Density-matrix bounds for H₂CCHPCH₂ as it twists about C2–P, (8e, 7o)

The model geometry is planar Cs, with these bond lengths in Å: C1–C2 1.33; C2–P 1.81; C3–P 1.67; C1–H1 1.08; C1–H2 1.08; C2–H3 1.08; C3–H4 1.08; C3–H5 1.08. Angles: P–C2–C1 122°, C3–P–C2 100°, H3–C2–C1 121°, H1–C1–C2 121°, H2–C1–C2 122°, H4–C3–P 120°, H5–C3–P 124°. Dihedrals: C3–P–C2–C1 180°, P–C2–C1–H1 0°, H4–C3–P–C2 180°. From there the two halves turn rigidly about C2–P, until the dihedral C1–C2–P–C3 is θ = 0°, 30°, 60°, 90°, 120°, 150° and 180°. At each point H is the Coulomb Hamiltonian of 8 electrons in the 7 natural orbitals of a singlet CASSCF/6-31G solution, with 15 inner orbitals kept full. This finite model is defined by its integrals in double precision, and its lower bounds say nothing about the continuum.

Orbitals at 180° (main atomic weights):
1: on P; P 3s 62%, P 3p 25%
2: σ(C2–P); P 3p 44%, C2 2p 37%
3: π(C1–C2, C2–P); C2 2p 44%, C1 2p 31%
4: π(C3–P); C3 2p 44%, P 3p 31%
5: π*(C3–P); C3 2p 44%, P 3p 34%
6: π*(C1–C2, C2–P); C2 2p 44%, C1 2p 34%
7: σ*(C2–P); P 3p 46%, C2 2p 27%

E(θ) is H's lowest singlet eigenvalue, in millihartree (mEh) from −457.085 hartree. The correlation energy will mean its depth below the restricted Hartree–Fock solution of H that is reached from Φ, the closed-shell determinant of these orbitals with most weight in that state. How do the lower bounds hold up along this path, and do MP2 or coupled cluster fall below them?

Energy bounds are rounded outwards (lower ones down, upper ones up), and MP2, CCSD and CCSD(T) energies towards E. The bounds' gaps, and the percentages that follow, come from the printed numbers.

⟨H⟩ is linear in the one- and two-electron density matrices (the moments), so its minimum under conditions that every state obeys is a lower bound, here certified in interval arithmetic. The minimizing moments are called the optimum. With annihilators a, occupations n = a†a and their total N, ⟨B†B⟩ ≥ 0 for any linear combination B of monomials aa (D), a†a† (Q) or a†a (G). For aaa (T1) or a†aa (T2), the three-electron terms cancel in ⟨B†B + BB†⟩ ≥ 0. The moments are spin-invariant, and obey the sum rules ⟨X(N − 8)⟩ = ⟨XS_z⟩ = 0 for X = 1 or a†a.

Full CI gives the trial state Ψ, which is numerically exact, so the gaps below are the lower bounds' own slack.
θ | natural occupations | weight of Φ | correlation energy | E ≤
0° | 2.00 1.97 1.92 1.84 0.16 0.08 0.03 | 0.87 | 88.3 | −71.508
30° | 1.99 1.97 1.91 1.85 0.15 0.09 0.03 | 0.87 | 87.3 | −78.864
60° | 1.99 1.98 1.91 1.87 0.14 0.09 0.03 | 0.88 | 86.3 | −80.673
90° | 1.99 1.98 1.91 1.87 0.14 0.09 0.03 | 0.88 | 86.5 | −79.480
120° | 1.99 1.98 1.91 1.86 0.14 0.09 0.03 | 0.88 | 86.6 | −81.418
150° | 1.99 1.97 1.92 1.85 0.15 0.08 0.03 | 0.87 | 86.9 | −85.098
180° | 2.00 1.97 1.92 1.85 0.16 0.08 0.03 | 0.87 | 87.2 | −86.919

Lower bounds, with each gap as a share of the correlation energy:
θ | DQ | DQG | DQG+T1 | DQG+T1+T2
0° | −384 (354%) | −80.42 (10%) | −74.42 (3.3%) | −71.800 (0.33%)
30° | −381 (346%) | −87.37 (9.7%) | −81.64 (3.2%) | −79.131 (0.31%)
60° | −363 (327%) | −87.62 (8.0%) | −83.05 (2.8%) | −80.867 (0.22%)
90° | −343 (305%) | −85.15 (6.6%) | −81.467 (2.3%) | −79.606 (0.15%)
120° | −331 (288%) | −88.03 (7.6%) | −83.62 (2.5%) | −81.582 (0.19%)
150° | −339 (292%) | −93.60 (9.8%) | −87.70 (3.0%) | −85.345 (0.28%)
180° | −347 (298%) | −96.18 (11%) | −89.65 (3.1%) | −87.202 (0.32%)
mean seconds | 0.2 | 0.3 | 0.6 | 4.5

Next is the DQG optimum, uncertified. An eigenvalue is the least value of a condition's mean square over B with coefficients of norm 1 (– if above −10⁻⁵).
θ | DQG gap | largest difference from Ψ's occupations | T1 eigenvalue | T2 eigenvalue | gap closed by T1
0° | 8.912 | 0.016 | −0.0092 | −0.015 | 67%
30° | 8.506 | 0.013 | −0.0088 | −0.015 | 67%
60° | 6.947 | 0.010 | −0.0072 | −0.012 | 66%
90° | 5.67 | 0.0074 | −0.0059 | −0.0094 | 65%
120° | 6.612 | 0.011 | −0.0065 | −0.0099 | 67%
150° | 8.502 | 0.013 | −0.0090 | −0.015 | 69%
180° | 9.261 | 0.013 | −0.0098 | −0.016 | 71%

At 0°, Ψ has the leading weights |2222000⟩ 0.869, |2220200⟩ 0.053, |2211110⟩ 0.023 (digits are occupations of that point's natural orbitals, in order). The DQG optimum violates T2, for example on orbitals 2 [σ(C2–P)], 3 [π(C1–C2, C2–P)], 6 [π*(C1–C2, C2–P)] and 7 [σ*(C2–P)]. Take B₁ = a†₆↓a₇↑a₃↑ and B₂ = a†₇↓a₇↑a₂↑ (braces are anticommutators).
rounded mean of | Ψ | DQG
{B₁†, B₁} = n₃↑(1−n₆↓)n₇↑ + (1−n₃↑)n₆↓(1−n₇↑) = n₆↓ − n₃↑n₆↓ + n₃↑n₇↑ − n₆↓n₇↑ | 0.0367 | 0.0385
{B₂†, B₂} = n₂↑n₇↑(1−n₇↓) + (1−n₂↑)(1−n₇↑)n₇↓ | 0.0018 | −0.0005
{B₁†, B₂} = −[n₇↑ + (1−n₇↑)]a†₃↑a†₇↓a₆↓a₂↑ = −a†₃↑a†₇↓a₆↓a₂↑ | −0.0060 | −0.0095
The last column's −0.0005 for B₂ is already impossible, and the cross term makes it worse. For B = B₁ + 3B₂, ⟨B†B + BB†⟩ = 0.0385 − 9×0.0005 − 6×0.0095 = −0.0230, against 0.0169 in Ψ. Alone, this 2×2 block, the better of two tried, gives E ≥ −79.95, closing 5.3% of the gap.

At 180°, where the DQG gap is largest in mEh, Ψ has the leading weights |2222000⟩ 0.872, |2220200⟩ 0.051, |2211110⟩ 0.024. The DQG optimum violates T2, for example on orbitals 2 [σ(C2–P)], 3 [π(C1–C2, C2–P)], 6 [π*(C1–C2, C2–P)] and 7 [σ*(C2–P)]. Take B₁ = a†₆↓a₇↑a₃↑ and B₂ = a†₇↓a₇↑a₂↑.
rounded mean of | Ψ | DQG
{B₁†, B₁} = n₃↑(1−n₆↓)n₇↑ + (1−n₃↑)n₆↓(1−n₇↑) = n₆↓ − n₃↑n₆↓ + n₃↑n₇↑ − n₆↓n₇↑ | 0.0354 | 0.0372
{B₂†, B₂} = n₂↑n₇↑(1−n₇↓) + (1−n₂↑)(1−n₇↑)n₇↓ | 0.0017 | −0.0006
{B₁†, B₂} = −[n₇↑ + (1−n₇↑)]a†₃↑a†₇↓a₆↓a₂↑ = −a†₃↑a†₇↓a₆↓a₂↑ | 0.0059 | 0.0094
The last column's −0.0006 for B₂ is already impossible, and the cross term makes it worse. For B = B₁ − 3B₂, ⟨B†B + BB†⟩ = 0.0372 − 9×0.0006 − 6×0.0094 = −0.0246, against 0.0153 in Ψ. Alone, this 2×2 block gives E ≥ −95.66, closing 5.6% of the gap.

That optimum also violates T1, for example on orbitals 2 [σ(C2–P)], 6 [π*(C1–C2, C2–P)] and 7 [σ*(C2–P)]. Take B₁ = a₇↑a₆↑a₂↓ and B₂ = a₇↑a₆↓a₂↑.
rounded mean of | Ψ | DQG
{B₁†, B₁} = n₂↓n₆↑n₇↑ + (1−n₂↓)(1−n₆↑)(1−n₇↑) = 1 − n₂↓ − n₆↑ − n₇↑ + n₂↓n₆↑ + n₂↓n₇↑ + n₆↑n₇↑ | 0.0015 | 0.0008
{B₂†, B₂} = n₂↑n₆↓n₇↑ + (1−n₂↑)(1−n₆↓)(1−n₇↑) | 0.0013 | −0.0003
{B₁†, B₂} = [n₇↑ + (1−n₇↑)]a†₂↓a†₆↑a₆↓a₂↑ = a†₂↓a†₆↑a₆↓a₂↑ | 0.0007 | 0.0025
The last column's −0.0003 for B₂ is already impossible, and the cross term makes it worse. For B = B₁ − B₂, ⟨B†B + BB†⟩ = 0.0008 − 0.0003 − 2×0.0025 = −0.0045, against 0.0014 in Ψ. Alone, this 2×2 block gives E ≥ −96.14, closing 0.4% of the gap.

MP2, CCSD (iterated from the CISD amplitudes) and CCSD(T) are floating-point values for the same H, on the restricted Hartree–Fock solution that Φ relaxes to.
θ | HOMO–LUMO gap (hartree) | MP2 | CCSD | CCSD(T)
0° | 0.42 | −35.1 | −70.83 | −71.310
30° | 0.43 | −43.1 | −78.24 | −78.66
60° | 0.45 | −45.4 | −80.25 | −80.511
90° | 0.46 | −43.8 | −79.26 | −79.399
120° | 0.45 | −45.7 | −81.05 | −81.284
150° | 0.43 | −49.3 | −84.48 | −84.900
180° | 0.42 | −51.0 | −86.22 | −86.720
All the values shown lie above the upper bounds, and so above E.

One point's lower bound and another's upper bound enclose E(0°) − E(180°), which the trial energies put at 15.411.
conditions | at least | at most | width over that
DQG | −80.42 − (−86.919) = 6.499 | −71.508 − (−96.18) = 24.672 | 118%
DQG+T1 | −74.42 − (−86.919) = 12.499 | −71.508 − (−89.65) = 18.142 | 37%
DQG+T1+T2 | −71.800 − (−86.919) = 15.119 | −71.508 − (−87.202) = 15.694 | 3.7%
DQG+T1+T2 proves that 180° is the lowest of these points in this orbital space, whereas DQG+T1 cannot rule out 150°.